Raising a lower bound one Pauli string at a time: 10 electrons in 8 orbitals of dihydroxycarbene with its O1–C–O3–H5 dihedral at 90°

Dihydroxycarbene (CH₂O₂, SMILES O[C]O, with its heavy atoms numbered from the left), turned about its C–O3 bond so that the dihedral O1–C–O3–H5 is 90° (from 0°). Bond lengths in Å: O1–H4, O3–H5 0.99. We keep 10 electrons in 8 localized RHF/cc-pVDZ orbitals, and freeze the other 14. Filled in the mean field: 1 = σ(O1–H4), 2 = σ(O3–H5), 3 = sp(O1), 4 = p(O1), 5 = p(O3). Empty: 6 = p(C), 7 = σ*(O3–H5), 8 = σ*(O1–H4).

We keep only the states in which each of the orbital pairs (1, 8), (2, 7) and (4, 6) holds one up and one down electron. Orbitals 3 and 5 stay full. Each electron is then a qubit, which is 0 in the first orbital of its pair and 1 in the second. Qubits 1, 2 and 3 are the pairs' up electrons, and 4, 5 and 6 their down electrons. Leaving out states can only raise the energy, so a lower bound for these qubits is not one for the whole active space. In Pauli strings, with rounded coefficients in millihartree and without its constant or any very small terms, H is defined as the average of this sum and its image under the exchange of qubits 1 ↔ 4, 2 ↔ 5 and 3 ↔ 6:
−242 X1 − 1037 Z1 − 29 X2 − 958 Z2 + 201 X3 − 699 Z3 + 4 X1X2 + 2 Z1X2 − 76 X1X3 + 74 X1Z3 − 14 Z1X3 + 15 Z1Z3 + 176 X1X4 + 73 X1Z4 + 27 Z1Z4 + 4 X1X5 + 2 X1Z5 − 99 X1X6 + 92 X1Z6 − 25 Z1X6 + 28 Z1Z6 + 15 X2X3 − 23 X2Z3 + 2 Z2X3 − 4 Z2Z3 + 170 X2X5 + 80 X2Z5 + 27 Z2Z5 + 16 X2X6 − 31 X2Z6 + 7 Z2X6 − 10 Z2Z6 + 80 X3X6 − 170 X3Z6 + 102 Z3Z6

E₀ is the lowest eigenvalue of this H. Its energy is linear in the moments, the expectation values of Pauli strings. As H is real, we can take the state to be real, so that strings with an odd number of Y's have moment zero. We also average the state over the exchange, so that a string and its image have the same moment. Minimizing ⟨H⟩ over all values of the moments that meet a chosen set of necessary conditions is a semidefinite program, and gives a lower bound (the moment or sum-of-squares hierarchy, or bootstrap).

The conditions that we impose are:
- Box bounds: every moment is within ±1.
- The square O†O has ⟨O†O⟩ ≥ 0 for every real combination O of the operators in a chosen basis, so that their moment matrix ⟨A†B⟩ is positive semidefinite. The basis can hold 1 and any string on one or two qubits, times i if it has an odd number of Y's. Products follow from X² = Y² = Z² = 1, XY = iZ, YZ = iX and ZX = iY. A moment enters the program when it first appears in H or in a condition, so a larger basis can bring new unknowns. So we test a candidate on the known part of its matrix, leaving out the operators whose products with it are new moments.

This H is small enough to diagonalize, so we do that first. To make a trial state, we take the main kets of the exact lowest state, and optimize and round their amplitudes. This trial state, which we don't normalize, gives an upper bound. Its kets give the qubits in order, with Z = 1 on 0 and Z = −1 on 1.
ψ = 500|000000⟩ − 44|010010⟩ − 43|100100⟩ − 32|001001⟩ + 14|001100⟩ + 14|100001⟩ + 12|001000⟩ + 12|000001⟩ + 9|101000⟩ + 9|000101⟩ + 4|110110⟩ − 3|010000⟩ − 3|000010⟩ − 3|101001⟩ − 3|001101⟩ + 3|101101⟩ + 3|011011⟩ − 2|011000⟩ − 2|001010⟩ − 2|010001⟩ − 2|000011⟩
Its energy is U ≈ −2548.287, and its correlation energy, counted from its first ket, is 39. By the gap we mean U minus the lower bound, and by a gain or loss a rise or fall of the lower bound. We also use E₀ to judge our progress and decide when to stop.

We start with these operators in the basis:
Basis: 1, X1, iY1, Z1, X2, iY2, Z2, X3, iY3, Z3, X4, iY4, Z4, X5, iY5, Z5, X6, iY6, Z6
The bound is then −2559.93.

At each step we look for single operators or small groups that would rule out the current minimizer, and shortlist them, mainly by cheap estimates that use ψ. We try each candidate by solving again, and keep the one that raises the bound most per operator. Those that we show or work through are picked afterwards: the winner, and a sample that favours large gains and violations. Choices are made before rounding, and ties or very near ties are broken arbitrarily. Gains, losses and computed bounds follow from the rounded gaps, so a very small gain or loss shows as zero. Moments, matrix entries, weights and other diagnostics are each rounded from unrounded values, so they can disagree in the last digits, or show as zero when small. Numbers are computed in floating point unless they are called proved. Proved bounds are rounded outwards, and the windows between them come from the printed numbers, as do percentages. By the minimizer we mean the optimal moments, taken near their analytic centre if they aren't unique.

The dual solution is a certificate: it writes ⟨H⟩ as the bound plus nonnegative terms, such as weighted squares. A term's slack is its value in ψ, so the slacks add up to the gap and show where the bound, or ψ, falls short. In a tight certificate, an operator's square can therefore have a large weight only if the operator nearly annihilates ψ. A certificate's split into squares isn't unique, so squares that we quote in different places can come from different splits. If a square averages to −v at the minimizer, forcing it up to zero should raise the bound by about kv²/2, where k is its stiffness. A new operator often gains more than that, since it allows other squares too. One extra solve gives the stiffness of every square: 1/k = gᵀ(∇²Φ)⁻¹g, where g is the gradient of that average with respect to the independent moments, and Φ = −μ Σ log det is the interior-point solver's barrier, summed over the blocks and scalar inequalities, at the central path's point with μ = gap/200.

Step 1. The gap is 11.64. We try 30 candidates, and show 7.
Terms with most slack, taking at most one from each block: the square of Z3 + Z6 − 0.97 X3 − 2 + … with weight 50 has 5.4.
(a) The minimizer has ⟨Z3Z6⟩ = 0.83 (0.99 in ψ), ⟨Y3Y6⟩ = 0.28 (0.13 in ψ; coefficient 0 in ⟨H⟩), ⟨X3X6⟩ = −0.27 (−0.12 in ψ; coefficient 80 in ⟨H⟩, counting every term with this moment) and ⟨Z3⟩ = 0.956. For O = Z3 + Z6 + 0.5 iX3Y6 − 1.8,
⟨O†O⟩ = 5.49 + 2⟨Z3Z6⟩ − ⟨Y3Y6⟩ − 7.2⟨Z3⟩ + ⟨X3X6⟩ = 5.49 + 1.66 − 0.28 − 6.88 − 0.27 = −0.28, against 0.11 in ψ.
Adding iX3Y6 would bring in 4 new moments, and give the enlarged matrix the lowest eigenvalue −0.10, whose eigenvector's square has stiffness 740, which suggests a gain of 3.7. It gains 7.12.
(b) The minimizer has ⟨Z1Z3⟩ = 0.995 (0.973 in ψ). For O = Z4 − Z6 − 0.3 iY3X6,
⟨O†O⟩ = 2.09 − 2⟨Z1Z3⟩ − 0.6⟨Y3Y6⟩ = 2.090 − 1.990 − 0.168 = −0.068, against 0.066 in ψ.
Adding iY3X6 would bring in 4 new moments, and give eigenvalue −0.10 and stiffness 740, so we expect 3.7. It gains 7.12.
Gains from other candidates: Y1Y4 → 2.21; iY2X5 → 2.04; iY2Z5 → 2.04; X3X6 → 6.75; Y3Y6 → 7.06.
We keep iX3Y6.

Step 2. The gap is 4.52. We try 29 candidates, and show 13.
Terms with most slack: the square of X4 + 0.99 X1 + 0.79 iY4 − 1.8 + … with weight 32 has 1.9.
(a) The minimizer has ⟨Z1Z4⟩ = 0.91 (1.00 in ψ), ⟨Z1⟩ = 0.978, ⟨X1X4⟩ = −0.19 and ⟨Y1Y4⟩ = 0.19. For O = iY1 + 0.5 X1 − 0.5 iY1Z4 + 0.2 X4,
⟨O†O⟩ = 1.54 − 2⟨Z1⟩ + 0.5⟨Z1Z4⟩ + 0.2⟨X1X4⟩ − 0.2⟨Y1Y4⟩ = 1.540 − 1.956 + 0.455 − 0.038 − 0.038 = −0.037, against 0.0034 in ψ.
Adding iY1Z4 would bring in 5 new moments, and give eigenvalue −0.026 and stiffness 13000, so we expect 4.4. It gains 2.01.
(b) The minimizer has ⟨Z1Z5⟩ = 1.000 (0.968 in ψ). For O = Z2 − Z4 − 0.2 iY1X4,
⟨O†O⟩ = 2.04 − 2⟨Z1Z5⟩ − 0.4⟨Y1Y4⟩ = 2.040 − 2.000 − 0.076 = −0.036, against 0.035 in ψ.
Adding iY1X4 would bring in 5 new moments, and give eigenvalue −0.047 and stiffness 3200, so we expect 3.5. It gains 1.85.
Gains from other candidates: Z1Z2 → 0.07; iX1Y4 → 1.85; X1Z4 → 1.95; Y1Y4 → 1.83; Z1X4 → 1.94; iZ1Y4 → 2.01; X2X5 → 1.81; iX2Y5 → 1.83; iY2X5 → 1.83; Z2X5 → 1.81; Z3Z4 → 0.17.
We keep iY1Z4.

Step 3. The gap is 2.510. We try 29 candidates, and show 6.
The minimizer has ⟨Z2Z5⟩ = 0.92 (1.00 in ψ), ⟨Z2⟩ = 0.981, ⟨X2X5⟩ = −0.19 and ⟨Y2Y5⟩ = 0.19. For O = Z2 + Z5 + 0.4 iX2Y5 − 1.9,
⟨O†O⟩ = 5.77 + 2⟨Z2Z5⟩ − 0.8⟨Y2Y5⟩ − 7.6⟨Z2⟩ + 0.8⟨X2X5⟩ = 5.770 + 1.840 − 0.152 − 7.456 − 0.152 = −0.150, against 0.008 in ψ.
Adding iX2Y5 would bring in 6 new moments, and give eigenvalue −0.045 and stiffness 1900, so we expect 1.9. It gains 1.805.
Gains from other candidates: Z2Z3 → 0.056; X2Z5 → 1.759; iY2X5 → 1.805; iY2Z5 → 1.770; Z2Z5 → 0.876.
We keep iX2Y5.

Step 4. The gap is 0.705. We try 30 candidates, and show 6.
add | lowest eigenvector of the enlarged matrix | eigenvalue −v | eigenvector's square in ψ | k | kv²/2 | gain
X1Z6, iY1Z6 | 0.5 iY1 − 0.5 iY1Z6 + 0.5 X1 − 0.5 X1Z6 + … | −0.012 | 0.0004 | 2000 | 0.14 | 0.122
iY1X6 | 0.6 Z6 + 0.5 Z1 − 0.4 Z4 − 0.07 iY1X6 + … | −0.0041 | 0.0021 | 12000 | 0.10 | 0.318
Z1X6, Z4X6 | 0.6 X6 + 0.6 iY6 − 0.4 Z1X6 + 0.4 Z4X6 + … | −0.0035 | 0.0013 | 29000 | 0.18 | 0.087
iZ1Y6 | 0.7 iY6 + 0.5 X6 − 0.2 iZ1Y6 − 0.2 X1 + … | −0.0023 | 0.0013 | 17000 | 0.045 | 0.095
Z1Z6 | 0.5 Z6 − 0.5 Z1Z6 + 0.5 Z1 − 0.5 + … | −0.0079 | 0.0033 | 2100 | 0.066 | 0.036
Z3Z4 | 0.5 Z3 − 0.5 Z3Z4 + 0.5 Z4 − 0.5 + … | −0.0079 | 0.0033 | 2100 | 0.066 | 0.038
We keep iY1X6.

Step 5. The gap is 0.387. We try 30 candidates, and show 10.
add | eigenvector | −v | in ψ | k | kv²/2 | gain
iY1Z3 | 0.6 iY1 + 0.5 X1 − 0.2 iY1Z3 + 0.4 + … | −0.0011 | 0.00052 | 33000 | 0.020 | 0.051
iX1Y3 | 0.4 Z1 + 0.3 Z3 − 0.03 iX1Y3 − 0.7 + … | −0.00049 | 0.00064 | 150000 | 0.018 | 0.051
iY1X3 | 0.3 X6 + 0.3 Z1 − 0.03 iY1X3 − 0.6 + … | −0.00059 | 0.00077 | 75000 | 0.013 | 0.047
iZ1Y3 | 0.6 iY3 − 0.5 iY1Z4 + 0.4 X3 − 0.2 iZ1Y3 + … | −0.0017 | 0.00064 | 20000 | 0.029 | 0.016
X1X4 | 0.5 X4 + 0.5 iY1 + 0.5 X1 − 0.03 X1X4 + … | −0.00012 | 0.00017 | 1600000 | 0.012 | 0.022
X3Z4, iY3Z4 | 0.5 iY3 − 0.5 iY3Z4 − 0.5 X3Z4 + 0.5 X3 + … | −0.0050 | 0.00026 | 2100 | 0.026 | 0.026
iY3Z4 | 0.6 iY3 − 0.5 iY1Z4 + 0.4 X3 − 0.2 iY3Z4 + … | −0.0018 | 0.00066 | 17000 | 0.028 | 0.020
X3X6 | 0.5 iX3Y6 + 0.5 iY1 + 0.5 X3X6 − 0.5 iY1Z4 + … | −0.0051 | 0.0013 | 890 | 0.012 | 0.023
Y3Y6 | 0.5 Y3Y6 − 0.5 iX3Y6 + 0.5 iY1Z4 − 0.5 iY1 + … | −0.0048 | 0.0015 | 920 | 0.011 | 0.016
iY4Z6 | 0.6 iY4 + 0.5 X4 − 0.2 iY4Z6 + 0.4 + … | −0.0011 | 0.00072 | 31000 | 0.019 | 0.046
We keep iY1Z3.

Step 6. The gap is 0.336. We try 29 candidates, and show 9.
Terms with most slack: the square of X6 + 0.96 iY6 − 0.92 Z6 + 1.78 + … with weight 73 has 0.13.
add | eigenvector | −v | in ψ | k | kv²/2 | gain
iY1X3 | 0.4 Z3 − 0.3 Z4 − 0.03 iY1X3 − 0.6 + … | −0.00042 | 0.00016 | 140000 | 0.012 | 0.067
Y1Y4 | 0.4 Z4 + 0.4 Z1 − 0.4 X6 + 0.1 Y1Y4 + … | −0.0036 | 0.00013 | 3100 | 0.020 | 0.044
iX1Y6 | 0.4 Z2 − 0.4 Z5 + 0.4 iY1 − 0.1 iX1Y6 + … | −0.00045 | 0.00020 | 21000 | 0.002 | 0.014
Z2Z3 | 0.5 Z2 + 0.5 Z3 − 0.5 Z2Z3 − 0.5 + … | −0.00047 | 0.00020 | 6600 | 0.001 | 0.001
X3Z6 | 0.6 X3 + 0.5 iY3 − 0.2 X3Z6 + 0.4 + … | −0.00028 | 0.00023 | 260000 | 0.010 | 0.025
iY3X6 | 0.4 iY1 − 0.4 iY4 + 0.4 X1 − 0.2 iY3X6 + … | −0.00063 | 0.000067 | 31000 | 0.006 | 0.017
Z3X6 | 0.7 X6 + 0.5 iY6 − 0.2 Z3X6 + 0.3 + … | −0.00046 | 0.00022 | 270000 | 0.029 | 0.049
Z3Z6 | 0.5 Z3 − 0.5 Z3Z6 + 0.5 Z6 − 0.5 + … | −0.0021 | 0.00017 | 33000 | 0.073 | 0.076
Z5Z6 | 0.5 Z5 + 0.5 Z6 − 0.5 Z5Z6 − 0.5 + … | −0.00047 | 0.00020 | 6600 | 0.001 | 0.001
We keep Z3Z6. To see why Z3Z6 and Z6 go together, note that Z3Z6|000000⟩ = Z6|000000⟩. So this ket of ψ is annihilated by Z3Z6 − Z6. Its square averages to 0.023 in ψ, against 1.0 for Z3Z6 alone. The new certificate has Z3Z6 in the square of iY3 + 0.92 X3 − 0.75 Z6 + 0.54 Z3Z6 + …, with weight 39.

With 6 operators added, the bound is −2548.547 and the gap is 0.260. We stop here, because little is left to gain in this way.

Putting every allowed operator into the basis would leave a gap of 0.187.

To see which of the first 5 choices still matter, we take each out of the final basis in turn:
operators | gain when added | loss if removed now
iX3Y6 | 7.12 | 2.95
iY1Z4 | 2.01 | 1.849
iX2Y5 | 1.805 | 1.785
iY1X6 | 0.318 | 0.168
iY1Z3 | 0.051 | 0.111

A cheaper search takes the candidate with the highest score per operator at each step, without trying the others. Let −v be the lowest eigenvalue that the candidate's block would have at the minimizer, and s the average in ψ of that eigenvector's square. From the same start, each score picks up to 6 operators, and stops sooner if it finds no candidate that fits. These are its picks, and the gap after each:
By the violation v: iX3Y6 → 4.52; iX2Y5 → 2.690; iX1Y4 → 0.857; Z3Z6 → 0.552; Z1Z6 → 0.496; Z1Z4 → 0.372.
By the relative violation v/(v + s): Z2Z3 → 11.34; Z2X5 → 9.61; iZ1Y4 → 7.27; Z1Z5 → 7.24; Z4Z5 → 7.22; Z3Z6 → 3.85.
By their product v²/(v + s): iX3Y6 → 4.52; Z1Z2 → 4.45; iX2Y5 → 2.687; X1Z4 and iY1Z4 → 0.682; Z1Z6 → 0.643.
By the estimate kv²/2, capped at gap × v/(v + s): Y1Y4 → 9.43; Y2Y5 → 7.45; Y3Y6 → 1.873; iY1Z6 → 1.032; iZ2Y6 → 0.757; iY1Z4 → 0.592.
The search above left 0.260 after 6 operators.

The sum-of-squares certificate for the conditions that we chose, rounded to rational numbers and verified in exact arithmetic, proves E₀ ≥ −2548.548. These are some of its main squares:
weight | operator | slack
353 | X5 + 0.98 iY5 + 0.23 X2 − 0.29 + … | 0.083
345 | X4 + 0.94 iY4 + 0.26 iY1 + 0.25 X1 + … | 0.057
153 | iY1 + 0.86 X1 − 0.18 X6 + 0.18 Z4 + … | 0.031
91 | X6 + 0.99 iY6 − 0.36 Z6 + 0.76 + … | 0.049
80 | iY2 + 0.99 X2 − 0.18 iY5 + 0.28 + … | 0.011
78 | iY3 + 0.99 X3 − 0.83 Z6 + 0.96 + … | 0.027
Note that X5|000000⟩ = −iY5|000000⟩. So this ket of ψ is annihilated by X5 + iY5. Its square averages to 0.031 in ψ, against 1.0 for X5 alone.
Note that X4|000000⟩ = −iY4|000000⟩. So this ket of ψ is annihilated by X4 + iY4. Its square averages to 0.034 in ψ, against 1.0 for X4 alone.
Note that iY1|000000⟩ = −X1|000000⟩. So this ket of ψ is annihilated by iY1 + X1. Its square averages to 0.034 in ψ, against 1.0 for iY1 alone.

With the trial state, we have proved −2548.548 ≤ E₀ ≤ −2548.287, a window of 0.261, or 0.67% of ψ's correlation energy. Our earlier diagonalization gave E₀ ≈ −2548.474, so the lower bound is off by 0.074 and the upper by 0.187.